# Anderson's bound from overlapping clusters, with boundary terms: one Si–H σ bond and one Si–Si σ bond of trisilane

Trisilane (H₈Si₃, SMILES [SiH3][SiH2][SiH3], with its heavy atoms numbered from the left). Bond lengths in Å: Si1–Si2 2.31; Si2–H8 1.47. We keep 4 electrons in 4 atom-centred combinations of RHF/6-31G orbitals, and freeze the other 46. They are 1 = sp(Si1→Si2), 2 = sp(Si2→Si1), 3 = sp(Si2→H8), 4 = s(H8). Only the Coulomb integrals (pp|qq) and the larger exchange integrals (pq|pq) are kept, and the mean field of the others is included in h. Off-diagonal elements of h that are smaller than 40 millihartree are dropped.

H = Σ h_pq E_pq + ½ Σ (pq|rs) (E_pq E_rs − δ_qr E_ps), where E_pq = a†_p↑ a_q↑ + a†_p↓ a_q↓. It is defined by these rounded integrals, in units of 5 millihartree, with h_pq = h_qp and (pq|rs) = (qp|rs) = (rs|pq). Any others are zero.
h11 = −222, h22 = −268, h33 = −253, h44 = −269, h12 = −47, h23 = −10, h34 = −59
(11|11) = 94, (11|22) = 63, (11|33) = 48, (11|44) = 37, (22|22) = 94, (22|33) = 78, (22|44) = 56, (33|33) = 93, (33|44) = 76, (44|44) = 161
(23|23) = 9

Proved bounds are rounded outwards, and the gaps between them come from the printed numbers. Means, estimates and other approximate numbers below are rounded one at a time, so a list of them can miss its exact total in the last digit, and one that shows as zero may just be small. The bounds and gains that are used to compare choices come from unrounded coefficients, so a proof with rounded ones can differ from them. Choices that are combined are tuned again together, so their gains do not simply add.

The aim is to bound the lowest energy E of 4 electrons from below. If H is a sum of terms H_c on small clusters, and each has the lowest level e_c, then every H_c − e_c is a sum of squares, and E ≥ Σ e_c. Let z1 = E_11 − 1 be the excess of electrons in orbital 1, S1 its spin, T12 = E_12 + E_21 a hop and P12 = (E_12² + E_21²)/2 a pair hop, and so on.

## A trial state

For an upper bound use a Gutzwiller state ψ. Start from the determinant with these molecular orbitals, given as unnormalized combinations of orbitals 1 to 4:
two electrons in each of (20, 17, 1, 0) and (−1, 1, 15, 20)
Expand it in occupations of the original orbitals, and multiply each term by g_p for every doubly occupied p, with g = (0.7, 1, 1, 0.65).
Summing exactly over its determinants gives ⟨z⟩ ≈ (−0.01, 0.01, −0.06, 0.05) and E ≤ −834.49.

## Making H short-ranged

Choose a few clusters so that every hop and exchange integral lies in one, preferring those whose couplings are strong and share an orbital: A = {1, 2, 3} and B = {2, 3, 4}. We allow at most four clusters of three orbitals, and stop sooner if an extra one would add little in that respect.
In terms of the z, H has the constant −658.5, the linear terms −27 z1 − 28.5 z2 − 9 z3 − 19.5 z4, and the repulsion ½ Σ J_pq z_p z_q, with J_pq = (pp|qq) − ½ (pq|pq) for p ≠ q and J_pp = (pp|pp). An exchange integral also contributes (pq|pq)(P_pq − 2 S_p·S_q). The repulsion reaches beyond the clusters, so split it into a part that fits inside them and a long-ranged part W(z) that is a sum of squares when the charges add up to zero. The more is kept inside, the less is lost with W. Tuned numerically for clusters that share each term equally, and rounded, the part inside is
25.3 z1² + 2.4 z2² + 17.2 z3² + 65.1 z4² − 3.2 z1 z2 − 2.9 z1 z3 − 0.3 z2 z3 − 3.9 z2 z4 + 31.4 z3 z4
Exact elimination shows that the rest, W, is nonnegative for charges that add up to zero. So W(z − m) ≥ 0 for m = (0, 0, −0.1, 0.1), which is near ⟨z⟩ and has the same sum as z. Dropping that square leaves W(z) − W(z − m), which has at most a constant and terms that are linear in z. Since Σ z = 0, we can also take a tuned chemical potential μ = −27.5 from every linear term and put it in the constant, which matters because the number of electrons in a cluster is not fixed. Then
H ≥ −658.501 − 0.89 z1 − 2.39 z2 + 17.1 z3 + 6.62 z4 + 25.3 z1² + 2.4 z2² + 17.2 z3² + 65.1 z4² − 3.2 z1 z2 − 2.9 z1 z3 − 0.3 z2 z3 − 3.9 z2 z4 + 31.4 z3 z4 − 47 T12 − 10 T23 − 18 S2·S3 + 9 P23 − 59 T34

## Equal shares

Divide each term about equally among the clusters that contain it:
HA = −0.89 z1 − 1.2 z2 + 8.6 z3 + 25.3 z1² + 1.2 z2² + 8.6 z3² − 3.2 z1 z2 − 47 T12 − 2.9 z1 z3 − 0.1 z2 z3 − 5 T23 − 9 S2·S3 + 4.5 P23
HB = −1.19 z2 + 8.5 z3 + 6.62 z4 + 1.2 z2² + 8.6 z3² + 65.1 z4² − 0.2 z2 z3 − 5 T23 − 9 S2·S3 + 4.5 P23 − 3.9 z2 z4 + 31.4 z3 z4 − 59 T34

| cluster | lowest level, rounded down, with its three best numbers of electrons |
| --- | --- |
| A | −80.9 with 2 (singlet); −80.83 with 3 (doublet); −64.01 with 4 (singlet) |
| B | −96.77 with 2 (singlet); −99.14 with 3 (doublet); −99.15 with 4 (singlet) |

So E ≥ −658.501 − 80.9 − 99.15 = −838.551.

## Where the clusters disagree

The bound can be low because we dropped a square, or because the separate ground states of the clusters fail to fit together into one state of all the electrons. To fit, they must at least agree about the orbitals that they share. We compare seven types of operator on those orbitals: charges, squared charges, products of charges, hops, spin couplings, pair hops and hops times charges, by which we mean (z_p + z_q) T_pq. Here are the means in those ground states, for up to three operators of each type, on which they differ most.

| operator | in each cluster | in ψ |
| --- | --- | --- |
| z2 | 0.02 in A, 1.00 in B | 0.01 |
| z3 | −0.99 in A, −0.03 in B | −0.06 |
| z2² | 0.42 in A, 1.00 in B | 0.41 |
| z3² | 0.99 in A, 0.41 in B | 0.40 |
| T23 | 0.20 in A, 0.12 in B | 0.18 |
| (z2 + z3) T23 | −0.12 in A, 0.08 in B | −0.01 |

Adding x times an operator to one cluster and taking it from another leaves the sum unchanged. To first order it raises the bound by x times the difference of the means, so it should be added where its mean is larger. But that holds only until another level of a cluster becomes its lowest, which can be almost at once, as tuning μ tends to leave two levels nearly tied. So the means are only a guide. Even operators that aren't in H can be moved.

Here is the bound when some types of operator may be moved in the best way, with μ and the split of the repulsion tuned again each time (computed, not proved). With exactly equal shares it is about −838.39, and all the types together would give about −834.73. To find which of them matter, add them one at a time, best first. Stop at four, or once all the rest would gain less than 1 millihartree or 8% of the remaining gap to the upper bound. Besides rounding, two things can make a proof fall short of these bounds: its tuning favours small coefficients, and leaves W a safety margin.

Alone: charges, −834.75; squared charges, −838.35; products of charges, −838.39; hops, −838.36; spin couplings, −838.39; pair hops, −838.39; hops times charges, −838.19. Take the charges.

## A second bound

Tuned again for that choice, and rounded, the part inside is
32.9 z1² + 0.1 z2² + 0.2 z3² + 57.6 z4² + 2.1 z1 z2 − 12.4 z1 z3 − 19.6 z2 z3 − 13.7 z2 z4 + 6.8 z3 z4
Exact elimination shows that the new W is also nonnegative for charges that add up to zero. With the same m, and μ = −22.2,
H ≥ −658.5 − 7.14 z1 − 8.64 z2 + 10.86 z3 + 0.36 z4 + 32.9 z1² + 0.1 z2² + 0.2 z3² + 57.6 z4² + 2.1 z1 z2 − 12.4 z1 z3 − 19.6 z2 z3 − 13.7 z2 z4 + 6.8 z3 z4 − 47 T12 − 10 T23 − 18 S2·S3 + 9 P23 − 59 T34

Letting the charges move, and rounding, gives
HA = −7.14 z1 − 8.8 z2 + 0.1 z3 + 32.9 z1² + 0.1 z2² + 0.1 z3² + 2.1 z1 z2 − 47 T12 − 12.4 z1 z3 − 9.8 z2 z3 − 5 T23 − 9 S2·S3 + 4.5 P23
HB = 0.16 z2 + 10.76 z3 + 0.36 z4 + 0.1 z3² + 57.6 z4² − 9.8 z2 z3 − 5 T23 − 9 S2·S3 + 4.5 P23 − 13.7 z2 z4 + 6.8 z3 z4 − 59 T34

| cluster | lowest level, rounded down, with its three best numbers of electrons |
| --- | --- |
| A | −80.35 with 2 (singlet); −80.31 with 3 (doublet); −80.25 with 4 (singlet) |
| B | −96.01 with 2 (singlet); −95.97 with 3 (doublet); −96.06 with 4 (singlet) |

So E ≥ −658.5 − 80.35 − 96.06 = −834.91.

The lower bound is at most 0.42 below the upper bound. Evaluating each nonnegative part in ψ shows where that slack lies.

| part | slack |
| --- | --- |
| the dropped square W(z − m) | 0.04 |
| cluster A, above its lowest level | 0.16 |
| cluster B, above its lowest level | 0.21 |
| rounding of the total and of the rows above | 0.01 |

## Result

So −834.91 ≤ E ≤ −834.49 is proved for this Hamiltonian. The window is 0.42 wide (about 2.1 millihartree). Diagonalizing in floating point gives E ≈ −834.73, which isn't part of the proof.

# The same method for one Si–H σ bond and one Si–Si σ bond of trisilane with its Si2–H8 bond stretched to 2.35 Å

Trisilane (H₈Si₃, SMILES [SiH3][SiH2][SiH3], with its heavy atoms numbered from the left), with its Si2–H8 bond stretched from 1.47 to 2.35 Å. Bond lengths in Å: Si1–Si2 2.31. We keep 4 electrons in 4 atom-centred combinations of RHF/6-31G orbitals, and freeze the other 46. They are 1 = sp(Si1→Si2), 2 = sp(Si2→Si1), 3 = sp(Si2→H8), 4 = s(H8). Only the Coulomb integrals (pp|qq) and the larger exchange integrals (pq|pq) are kept, and the mean field of the others is included in h. Off-diagonal elements of h that are smaller than 40 millihartree are dropped.

H = Σ h_pq E_pq + ½ Σ (pq|rs) (E_pq E_rs − δ_qr E_ps), where E_pq = a†_p↑ a_q↑ + a†_p↓ a_q↓. It is defined by these rounded integrals, in units of 5 millihartree, with h_pq = h_qp and (pq|rs) = (qp|rs) = (rs|pq). Any others are zero.
h11 = −214, h22 = −254, h33 = −233, h44 = −225, h12 = −47, h23 = −9, h34 = −22
(11|11) = 93, (11|22) = 63, (11|33) = 46, (11|44) = 31, (22|22) = 96, (22|33) = 73, (22|44) = 41, (33|33) = 83, (33|44) = 55, (44|44) = 129
(23|23) = 8

The aim is to bound the lowest energy E of 4 electrons from below.

## A trial state

For an upper bound use a Gutzwiller state ψ. Start from the determinant with these molecular orbitals, given as unnormalized combinations of orbitals 1 to 4:
two electrons in each of (50, 45, 4, −1) and (−1, 2, 25, 50)
Expand it in occupations of the original orbitals, and multiply each term by g_p for every doubly occupied p, with g = (0.7, 1, 1, 0.35).
Summing exactly over its determinants gives ⟨z⟩ ≈ (−0.06, 0.06, −0.09, 0.09) and E ≤ −727.42.

## Making H short-ranged

Choose a few clusters so that every hop and exchange integral lies in one, preferring those whose couplings are strong and share an orbital: A = {1, 2, 3} and B = {2, 3, 4}. We allow at most four clusters of three orbitals, and stop sooner if an extra one would add little in that respect.
In terms of the z, H has the constant −621, the linear terms −27.5 z1 − 33 z2 − 21.5 z3 − 33.5 z4, and the repulsion ½ Σ J_pq z_p z_q, with J_pq = (pp|qq) − ½ (pq|pq) for p ≠ q and J_pp = (pp|pp). An exchange integral also contributes (pq|pq)(P_pq − 2 S_p·S_q). The repulsion reaches beyond the clusters, so split it into a part that fits inside them and a long-ranged part W(z) that is a sum of squares when the charges add up to zero. Tuned numerically for clusters that share each term equally, and rounded, the part inside is
17.4 z1² + 0.3 z2² + 13.2 z3² + 62.6 z4² − 13.8 z1 z2 − 11.4 z1 z3 − 7 z2 z3 − 8.6 z2 z4 + 24.8 z3 z4
Exact elimination shows that the rest, W, is nonnegative for charges that add up to zero. So W(z − m) ≥ 0 for m = (−0.1, 0.1, −0.1, 0.1), which is near ⟨z⟩ and has the same sum as z. Dropping that square leaves W(z) − W(z − m), which has at most a constant and terms that are linear in z. Since Σ z = 0, we can also take a tuned chemical potential μ = −34 from every linear term and put it in the constant, which matters because the number of electrons in a cluster is not fixed. Then
H ≥ −621 + 5.72 z1 + 0.22 z2 + 11.72 z3 − 0.28 z4 + 17.4 z1² + 0.3 z2² + 13.2 z3² + 62.6 z4² − 13.8 z1 z2 − 11.4 z1 z3 − 7 z2 z3 − 8.6 z2 z4 + 24.8 z3 z4 − 47 T12 − 9 T23 − 16 S2·S3 + 8 P23 − 22 T34

## Equal shares

Divide each term about equally among the clusters that contain it:
HA = 5.72 z1 + 0.1 z2 + 5.9 z3 + 17.4 z1² + 0.1 z2² + 6.6 z3² − 13.8 z1 z2 − 47 T12 − 11.4 z1 z3 − 3.5 z2 z3 − 4.5 T23 − 8 S2·S3 + 4 P23
HB = 0.12 z2 + 5.82 z3 − 0.28 z4 + 0.2 z2² + 6.6 z3² + 62.6 z4² − 3.5 z2 z3 − 4.5 T23 − 8 S2·S3 + 4 P23 − 8.6 z2 z4 + 24.8 z3 z4 − 22 T34

| cluster | lowest level, rounded down, with its three best numbers of electrons |
| --- | --- |
| A | −80.2 with 2 (singlet); −80.18 with 3 (doublet); −67.81 with 4 (singlet) |
| B | −27.88 with 2 (singlet); −27.94 with 3 (doublet); −27.9 with 4 (singlet) |

So E ≥ −621 − 80.2 − 27.94 = −729.14.

## Where the clusters disagree

The bound can be low because we dropped a square, or because the separate ground states of the clusters fail to fit together into one state of all the electrons. Here are the means in those ground states, for up to three operators of each type, on which they differ most.

| operator | in each cluster | in ψ |
| --- | --- | --- |
| z2 | 0.10 in A, 0.00 in B | 0.06 |
| z3 | −0.99 in A, −0.05 in B | −0.09 |
| z2² | 0.43 in A, 0.01 in B | 0.42 |
| z3² | 0.99 in A, 0.28 in B | 0.28 |
| z2 z3 | −0.10 in A, −0.01 in B | −0.01 |
| T23 | 0.23 in A, 0.20 in B | 0.21 |
| S2·S3 | 0.00 in A, 0.05 in B | 0.00 |
| P23 | −0.02 in A, 0.01 in B | 0.01 |
| (z2 + z3) T23 | −0.13 in A, 0.00 in B | 0.00 |

Here is the bound when some types of operator may be moved in the best way, with μ and the split of the repulsion tuned again each time (computed, not proved). With exactly equal shares it is about −729.09, and all the types together would give about −727.72.

Alone: charges, −727.92; squared charges, −729.03; products of charges, −729.08; hops, −729.07; spin couplings, −729.08; pair hops, −729.09; hops times charges, −728.99. Take the charges.

Adding next: squared charges, −727.75; products of charges, −727.92; hops, −727.82; spin couplings, −727.91; pair hops, −727.92; hops times charges, −727.92. Take the squared charges.

## A second bound

Tuned again for that choice, and rounded, the part inside is
17.3 z1² + 3.3 z2² + 17.2 z3² + 62.6 z4² − 10.9 z1 z2 − 7.5 z1 z3 − 5.5 z2 z4 + 28.9 z3 z4
Exact elimination shows that the new W is also nonnegative for charges that add up to zero. With the same m, and μ = −27,
H ≥ −621.001 − 1.2 z1 − 6.7 z2 + 4.8 z3 − 7.18 z4 + 17.3 z1² + 3.3 z2² + 17.2 z3² + 62.6 z4² − 10.9 z1 z2 − 7.5 z1 z3 − 5.5 z2 z4 + 28.9 z3 z4 − 47 T12 − 9 T23 − 16 S2·S3 + 8 P23 − 22 T34

Letting the charges and squared charges move, and rounding, gives
HA = −1.2 z1 − 7.1 z2 − 0.3 z3 + 17.3 z1² + 3.3 z2² + 0.2 z3² − 10.9 z1 z2 − 47 T12 − 7.5 z1 z3 − 4.5 T23 − 8 S2·S3 + 4 P23
HB = 0.4 z2 + 5.1 z3 − 7.18 z4 + 17 z3² + 62.6 z4² − 4.5 T23 − 8 S2·S3 + 4 P23 − 5.5 z2 z4 + 28.9 z3 z4 − 22 T34

| cluster | lowest level, rounded down, with its three best numbers of electrons |
| --- | --- |
| A | −80.21 with 2 (singlet); −80.17 with 3 (doublet); −80.2 with 4 (singlet) |
| B | −26.59 with 2 (singlet); −26.61 with 3 (doublet); −26.67 with 4 (singlet) |

So E ≥ −621.001 − 80.21 − 26.67 = −727.881.

The lower bound is at most 0.47 below the upper bound.

| part | slack |
| --- | --- |
| the dropped square W(z − m) | 0.03 |
| cluster A, above its lowest level | 0.18 |
| cluster B, above its lowest level | 0.25 |
| rounding of the total and of the rows above | 0.01 |

## Result

So, rounding outwards, −727.89 ≤ E ≤ −727.42 is proved for this Hamiltonian. The window is 0.47 wide (about 2.4 millihartree). Diagonalizing in floating point gives E ≈ −727.72, which isn't part of the proof.

# The same method for one Si–H σ bond and one Si–Si σ bond of trisilane with its Si2–H8 bond stretched to 3.35 Å

Trisilane (H₈Si₃, SMILES [SiH3][SiH2][SiH3], with its heavy atoms numbered from the left), with its Si2–H8 bond stretched from 1.47 to 3.35 Å. Bond lengths in Å: Si1–Si2 2.31. We keep 4 electrons in 4 atom-centred combinations of RHF/6-31G orbitals, and freeze the other 46. They are 1 = sp(Si1→Si2), 2 = sp(Si2→Si1), 3 = p(Si2→H8), 4 = s(H8). Only the Coulomb integrals (pp|qq) and the larger exchange integrals (pq|pq) are kept, and the mean field of the others is included in h. Off-diagonal elements of h that are smaller than 40 millihartree are dropped.

H = Σ h_pq E_pq + ½ Σ (pq|rs) (E_pq E_rs − δ_qr E_ps), where E_pq = a†_p↑ a_q↑ + a†_p↓ a_q↓. It is defined by these rounded integrals, in units of 5 millihartree, with h_pq = h_qp and (pq|rs) = (qp|rs) = (rs|pq). Any others are zero.
h11 = −206, h22 = −242, h33 = −212, h44 = −192, h12 = −47, h34 = −10
(11|11) = 92, (11|22) = 63, (11|33) = 45, (11|44) = 25, (22|22) = 97, (22|33) = 71, (22|44) = 31, (33|33) = 76, (33|44) = 40, (44|44) = 116
(23|23) = 8

The aim is to bound the lowest energy E of 4 electrons from below.

## A trial state

For an upper bound use a Gutzwiller state ψ. Start from the determinant with these molecular orbitals, given as unnormalized combinations of orbitals 1 to 4:
two electrons in each of (9, 10, 0, 0) and (0, 0, 4, 5)
Expand it in occupations of the original orbitals, and multiply each term by g_p for every doubly occupied p, with g = (0.9, 0.8, 0.3, 0.3).
Summing exactly over its determinants gives ⟨z⟩ ≈ (−0.04, 0.04, −0.04, 0.04) and E ≤ −667.44.

## Making H short-ranged

Choose a few clusters so that every hop and exchange integral lies in one, preferring those whose couplings are strong and share an orbital: A = {1, 2, 3} and B = {2, 3, 4}. We allow at most four clusters of three orbitals, and stop sooner if an extra one would add little in that respect.
In terms of the z, H has the constant −581, the linear terms −27 z1 − 32.5 z2 − 22 z3 − 38 z4, and the repulsion ½ Σ J_pq z_p z_q, with J_pq = (pp|qq) − ½ (pq|pq) for p ≠ q and J_pp = (pp|pp). An exchange integral also contributes (pq|pq)(P_pq − 2 S_p·S_q). The repulsion reaches beyond the clusters, so split it into a part that fits inside them and a long-ranged part W(z) that is a sum of squares when the charges add up to zero. Tuned numerically for clusters that share each term equally, and rounded, the part inside is
2.1 z1² − 1.6 z2² + 12.6 z3² + 56.7 z4² − 30.9 z1 z2 − 4.6 z1 z3 + 11.3 z2 z3 − 0.1 z2 z4 + 13.4 z3 z4
Exact elimination shows that the rest, W, is nonnegative for charges that add up to zero. So W(z − m) ≥ 0 for m = (0, 0, 0, 0), which is near ⟨z⟩ and has the same sum as z. Dropping that square leaves W(z) − W(z − m), which has at most a constant and terms that are linear in z. Since Σ z = 0, we can also take a tuned chemical potential μ = −32.9 from every linear term and put it in the constant, which matters because the number of electrons in a cluster is not fixed. Then
H ≥ −581 + 5.9 z1 + 0.4 z2 + 10.9 z3 − 5.1 z4 + 2.1 z1² − 1.6 z2² + 12.6 z3² + 56.7 z4² − 30.9 z1 z2 − 4.6 z1 z3 + 11.3 z2 z3 − 0.1 z2 z4 + 13.4 z3 z4 − 47 T12 − 16 S2·S3 + 8 P23 − 10 T34

## Equal shares

Divide each term about equally among the clusters that contain it:
HA = 5.9 z1 + 0.2 z2 + 5.5 z3 + 2.1 z1² − 0.8 z2² + 6.3 z3² − 30.9 z1 z2 − 47 T12 − 4.6 z1 z3 + 5.7 z2 z3 − 8 S2·S3 + 4 P23
HB = 0.2 z2 + 5.4 z3 − 5.1 z4 − 0.8 z2² + 6.3 z3² + 56.7 z4² + 5.6 z2 z3 − 8 S2·S3 + 4 P23 − 0.1 z2 z4 + 13.4 z3 z4 − 10 T34

| cluster | lowest level, rounded down, with its three best numbers of electrons |
| --- | --- |
| A | −79.51 with 2 (singlet); −79.48 with 3 (doublet); −67.64 with 4 (singlet) |
| B | −8.12 with 2 (singlet); −8.16 with 3 (doublet); −8.23 with 4 (singlet) |

So E ≥ −581 − 79.51 − 8.23 = −668.74.

## Where the clusters disagree

The bound can be low because we dropped a square, or because the separate ground states of the clusters fail to fit together into one state of all the electrons. Here are the means in those ground states, for up to three operators of each type, on which they differ most.

| operator | in each cluster | in ψ |
| --- | --- | --- |
| z2 | 0.12 in A, 1.00 in B | 0.04 |
| z3 | −1.00 in A, −0.07 in B | −0.04 |
| z2² | 0.43 in A, 1.00 in B | 0.42 |
| z3² | 1.00 in A, 0.14 in B | 0.09 |
| z2 z3 | −0.12 in A, −0.07 in B | 0.00 |
| P23 | −0.04 in A, −0.01 in B | 0.00 |

Here is the bound when some types of operator may be moved in the best way, with μ and the split of the repulsion tuned again each time (computed, not proved). With exactly equal shares it is about −668.58, and all the types together would give about −667.86.

Alone: charges, −668.21; squared charges, −668.58; products of charges, −668.58; hops, −668.58; spin couplings, −668.26; pair hops, −668.58; hops times charges, −668.58. Take the charges.

Adding next: squared charges, −668.20; products of charges, −668.20; hops, −668.21; spin couplings, −667.87; pair hops, −668.21; hops times charges, −668.21. Take the spin couplings.

## A second bound

Tuned again for that choice, and rounded, the part inside is
8.6 z1² + 0.1 z2² + 0.5 z3² + 51.5 z4² − 22.8 z1 z2 − 11 z1 z3 − 5 z2 z4 − 3.9 z3 z4
Exact elimination shows that the new W is also nonnegative for charges that add up to zero. With the same m, and μ = −26,
H ≥ −581 − z1 − 6.5 z2 + 4 z3 − 12 z4 + 8.6 z1² + 0.1 z2² + 0.5 z3² + 51.5 z4² − 22.8 z1 z2 − 11 z1 z3 − 5 z2 z4 − 3.9 z3 z4 − 47 T12 − 16 S2·S3 + 8 P23 − 10 T34

Letting the charges and spin couplings move, and rounding, gives
HA = −z1 − 6.8 z2 − 0.5 z3 + 8.6 z1² + 0.1 z2² + 0.3 z3² − 22.8 z1 z2 − 47 T12 − 11 z1 z3 − 15 S2·S3 + 4 P23
HB = 0.3 z2 + 4.5 z3 − 12 z4 + 0.2 z3² + 51.5 z4² − S2·S3 + 4 P23 − 5 z2 z4 − 3.9 z3 z4 − 10 T34

| cluster | lowest level, rounded down, with its three best numbers of electrons |
| --- | --- |
| A | −79.88 with 2 (singlet); −79.97 with 3 (doublet); −79.92 with 4 (singlet) |
| B | −6.97 with 2 (singlet); −7.02 with 3 (doublet); −6.95 with 4 (singlet) |

So E ≥ −581 − 79.97 − 7.02 = −667.99.

The lower bound is at most 0.55 below the upper bound.

| part | slack |
| --- | --- |
| the dropped square W(z − m) | 0.01 |
| cluster A, above its lowest level | 0.31 |
| cluster B, above its lowest level | 0.22 |
| rounding of the total and of the rows above | 0.01 |

## Result

So −667.99 ≤ E ≤ −667.44 is proved for this Hamiltonian. The window is 0.55 wide (about 2.8 millihartree). Diagonalizing in floating point gives E ≈ −667.86, which isn't part of the proof.